Four quantum particles joined as a network of 6 bonds: bounds from springs

Four distinguishable particles of mass 1, except that number 4 has mass 4, move in the two-dimensional continuum at zero total momentum. They are bonded along 12, 13, 14, 23, 24, 34, and H = Σpᵢ²/2mᵢ + Σ_bonds v(r), with ħ = 1. Bound the ground-state energy E for v = ln r and v = r.

Bounds are rounded outwards (lower ones down, upper ones up), and the constants in their formulas in the safe direction; error margins can move even an exact value by one in its last digit. Percentages come from the printed numbers.

If the kinetic energy is at least Σap², with each p conjugate to its bond, then E is at least the sum of the lowest levels e(a) of ap² + v. The naive split divides each particle's 1/2m equally among its bonds. Any springs kr²/2 on the bonds give a split that wastes nothing: if their ground state has ⟨r²⟩ = D on a bond, then a = kD²/2 and p = Σₗ⟨rₗ·r⟩pₗ/⟨r²⟩ (optimized Hall–Post). In the tables D, a and e are rounded down in turn, and sums count each bond of a row. For k = 1 the normal modes' z = ω² solve (4z − 7)(z − 4)² = 0, and are 1.75, 4, 4, so Σω = ΣD ≈ 5.323.
bonds | naive a | D | a
12, 13, 23 | 1/6 + 1/6 = 1/3 | 0.99999 | 0.49999
14, 24, 34 | 1/6 + 1/24 = 5/24 | 0.77429 | 0.29976

For v = ln r, scaling gives e(a) ≥ 0.526508 + (ln a)/2. The best springs obey k ∝ 1/D, solved by iteration (0.03 s) and rounded.
bond | naive e | e at k = 1 | tuned k | D | a | e
12 (×3) | −0.0228 | 0.1799 | 0.73 | 1.1197 | 0.4576 | 0.1356
14 (×3) | −0.2578 | −0.0759 | 1 | 0.8142 | 0.3314 | −0.0258
Summing over bonds gives E ≥ −0.8418 (naive), 0.3120 (k = 1) and 0.3294 (tuned k). Parabolas α + 1.5 kr²/2 that touch v lie above it, so envelope theory gives Σα + Σω ≤ −3.7443 + 4.8950 × √1.5, and E ≤ 2.2509. A Gaussian with variances sD has ⟨H⟩ ≤ 1.2238/s + 3 ln s + 0.20922, so E ≤ 0.5193 at s = 0.408. Write it as exp(−ρ²/4s). Any function of this hyperradius ρ sees at most −0.81587∇² + 6 ln ρ − 4.6385 in 6 dimensions, the operator that reproduces those terms, so E ≤ 0.4420. A sum of 50 Gaussians reaches 0.4074 (4.8 s).
Thus 0.3294 ≤ E ≤ 0.4074. Relative to ⟨T⟩ = 3, the three splits fall short by 42%, 3.2% and 2.6%, and the envelope misses by 61%. Tuning the springs closes 18% of the gap left at k = 1.

For v = r, scaling gives e(a) ≥ 1.73721 a^(1/3). The best springs obey k ∝ 1/√D, solved by iteration (0.03 s) and rounded.
bond | naive e | e at k = 1 | tuned k | D | a | e
12 (×3) | 1.2045 | 1.37881 | 0.87 | 1.05263 | 0.48199 | 1.36206
14 (×3) | 1.0298 | 1.16263 | 1 | 0.79183 | 0.31349 | 1.18012
Summing over bonds gives E ≥ 6.7029 (naive), 7.62432 (k = 1) and 7.62654 (tuned k). Parabolas α + 1.17 kr²/2 that touch v lie above it, so envelope theory gives Σα + Σω ≤ 2.7557 + 5.1229 × √1.17, and E ≤ 8.2970. A Gaussian with variances sD has ⟨H⟩ ≤ 1.2808/s + 7.2035 √s, so E ≤ 7.6553 at s = 0.502. Functions of its hyperradius see at most −0.85387∇² + 3.0654 ρ in 6 dimensions, so E ≤ 7.6425. A sum of 50 Gaussians reaches 7.6379 (4.7 s).
Thus 7.62654 ≤ E ≤ 7.6379. Relative to the best upper bound, the three splits fall short by 12%, 0.18% and 0.15%, and the envelope misses by 8.6%. Tuning the springs closes 16% of the gap left at k = 1.